An acceptor in a spherical valence band under uniaxial strain

The Luttinger parameters are γ₁ = 1 and γ₂ = γ₃ = 0.25. With spin-3/2 matrices J, in effective atomic units, H = 0.8125p² − 0.25(p·J)² + 0.25J_z² − 1/r. Enclose E, the lowest level with F_z = L_z + J_z = 3/2 and even parity, in the 3D continuum.

Bounds are rounded outwards (lower ones down, upper ones up). Gaps and percentages come from the printed numbers.

The bands' inverse masses are 0.5 and 1.5. At p = 0 the states J_z = 3/2, 1/2, −1/2, −3/2 have energies 0.5625, 0.0625, 0.0625 and 0.5625, so the lowest edge is E₀ = 0.0625. The kinetic energy is ½p·Gp for a 12×12 matrix G, whose symmetric choice has eigenvalues 0 (×4), 1.25 (×6) and 2.25 (×2). The momenta commute, so ½iε_abc J_c can be added to G_ab for free, which makes them 0.5 (×10) and 3.5 (×2).

The kinetic energy is at least 0.25p², and the sector's lowest Coulomb level has n = 1, so E ≥ −1/(2·0.5·1²) + 0.0625 ≥ −0.9375. From above, the trial function e^(−λr) with nℓ, m, spin = 1s, 0, 3/2 has ⟨H⟩ = 0.5λ² − λ + 0.5625, and λ = 1 gives E ≤ 0.0625.

To prove E ≥ ε, show that H − ε has no negative eigenvalue. For a share t of the kinetic energy, write H − ε = [t(p² + λ²)/2 − 1/r] + W. The bracket is diagonal in the Sturmians, which are Coulomb functions with the common exponent λ and ⟨1/r⟩ = 1. Its entries are tλn − 1, with n = radial nodes + ℓ + 1, so only the first few are negative. W is a sum of squares ‖Xψ‖². Projecting each Xψ on a few Sturmians can only lower it, and leaves a finite matrix (Bazley–Fox).

Take t = 0.49, λ = 1.7 and ε = −0.6456, so that W = ½p·(G − 0.49)p + diag(0.50005, 0.00005, 0.00005, 0.50005). Drop the last term, which is positive. Let c₁ to c₁₀ be ψ's coefficients on (nℓ, m, spin) = (1s, 0, 3/2), (2s, 0, 3/2), (3s, 0, 3/2), (3d, 2, −1/2), (3d, 1, 1/2), (3d, 0, 3/2), (4s, 0, 3/2), (4d, 2, −1/2), (4d, 1, 1/2), (4d, 0, 3/2). The bracket is nonnegative on all others, and on these it gives
  −0.167c₁² + 0.666c₂² + 1.499c₃² + 1.499c₄² + 1.499c₅² + 1.499c₆² + 2.332c₇² + 2.332c₈² + 2.332c₉² + 2.332c₁₀².
Projected on n ≤ 3, the term in p·(G − t)p adds
  0.3902(c₁ + (√2/3)c₂ − (√3/3)c₃ + 1.132c₄ − 1.132c₅ + (50√6/153)c₆ − (1/3)c₇ + 0.4622c₈ − 0.4622c₉ + 0.3268c₁₀)²
  + 0.4335(c₂ − (√2/2)c₇ + (50/51)c₈ − (50/51)c₉ + (25√2/51)c₁₀)²
  + 0.02020(c₄ − (50/101)c₅ + (25√2/101)c₆ + (√6/6)c₈ − 0.2021c₉ + 0.1429c₁₀)²
  + 0.01525(c₅ − 0.2341c₆ + (√6/6)c₉ − 0.09559c₁₀)²
  + 0.01189(c₆ + (√6/6)c₁₀)²
  + 0.01683(c₈ − (50/101)c₉ + (25√2/101)c₁₀)²
  + 0.01271(c₉ − 0.2341c₁₀)²
  + 0.009907(c₁₀)².
The sum has the diagonal 0.223, 1.19, 1.63, 2.02, 2.02, 1.76, 2.59, 2.85, 2.85, 2.60. Eliminating c₁₀ down to c₁ gives the pivots 2.60, 2.80, 2.73, 2.50, 1.75, 1.92, 1.83, 1.57, 0.968, 0.027. With no negative pivots, E ≥ −0.6456.

Now every square is projected on n ≤ N + 1 and ℓ ≤ max ℓ + 1. The upper bound is Rayleigh–Ritz's on n ≤ N, with its own λ, and both are checked in interval arithmetic.
N | max ℓ | functions | λ | t | lower | upper | gap/binding | seconds, given λ
1 | 0 | 1 | 1.2 | 0.498 | −0.30 | 0.07 | 1.6 | 0.06
2 | 1 | 2 | 1.1 | 0.49 | −0.238 | 0.07 | 1.4 | 0.06
3 | 2 | 6 | 1 | 0.49 | −0.210 | −0.147 | 0.28 | 0.06
5 | 4 | 18 | 1 | 0.48 | −0.180 | −0.1590 | 0.093 | 0.06
7 | 5 | 34 | 1 | 0.46 | −0.1715 | −0.16179 | 0.043 | 0.07
10 | 6 | 74 | 1 | 0.45 | −0.1665 | −0.16229 | 0.019 | 0.08
14 | 7 | 122 | 1 | 0.45 | −0.1642 | −0.16250 | 0.0076 | 0.1
20 | 8 | 242 | 1 | 0.45 | −0.16315 | −0.16254 | 0.0027 | 0.2
28 | 10 | 442 | 1 | 0.45 | −0.16279 | −0.16255 | 0.0011 | 0.4
36 | 12 | 698 | 1 | 0.45 | −0.16267 | −0.16255 | 5.3e-4 | 1
The binding energy obeys 0.22505 ≤ E₀ − E ≤ 0.22517, and relative gaps use its lower end. The earlier lower bounds fall short of the best upper one by 344% (heaviest mass) and 215% (the worked projection).

Keeping only the lowest angular momenta, at N = 20 and the same λ, with t searched afresh:
max ℓ | its weight in ψ at N = 36 (uncertified) | lower | upper
0 | 0.7226 | −0.179 | 0.07
2 | 0.2756 | −0.16332 | −0.1611
4 | 0.0017 | −0.16315 | −0.16253
6 | 9.2e-6 | −0.16315 | −0.16254

The best Ritz function's moments (uncertified), with the first trial's in brackets, are ⟨1/r⟩ ≈ 1.18 (1.00), ⟨r⟩ ≈ 1.47 (1.50), ⟨p²⟩ ≈ 2.14 (1.00), ⟨J_z⟩ ≈ 1.08 (1.50) and ⟨J_z²⟩ ≈ 1.72 (2.25).

Other levels, bounded the same way:
sector | level | lower | upper | level − E ≥ | ≤
F_z = 1/2, even | 1 | −0.55492 | −0.55485 | −0.39237 | −0.39218
F_z = 3/2, odd | 1 | −0.09975 | −0.09974 | 0.06280 | 0.06293
F_z = 1/2, odd | 1 | −0.10312 | −0.10311 | 0.05943 | 0.05956

Varying the coefficient of J_z²:
coefficient of J_z² | E₀ | binding at least | at most
0 | 0 | 0.64926 | 0.64932
0.125 | 0.03125 | 0.42694 | 0.42704
0.25 | 0.0625 | 0.22505 | 0.22517
0.5 | 0.125 | 0.07106 | 0.07109
1 | 0.25 | 0.06772 | 0.06774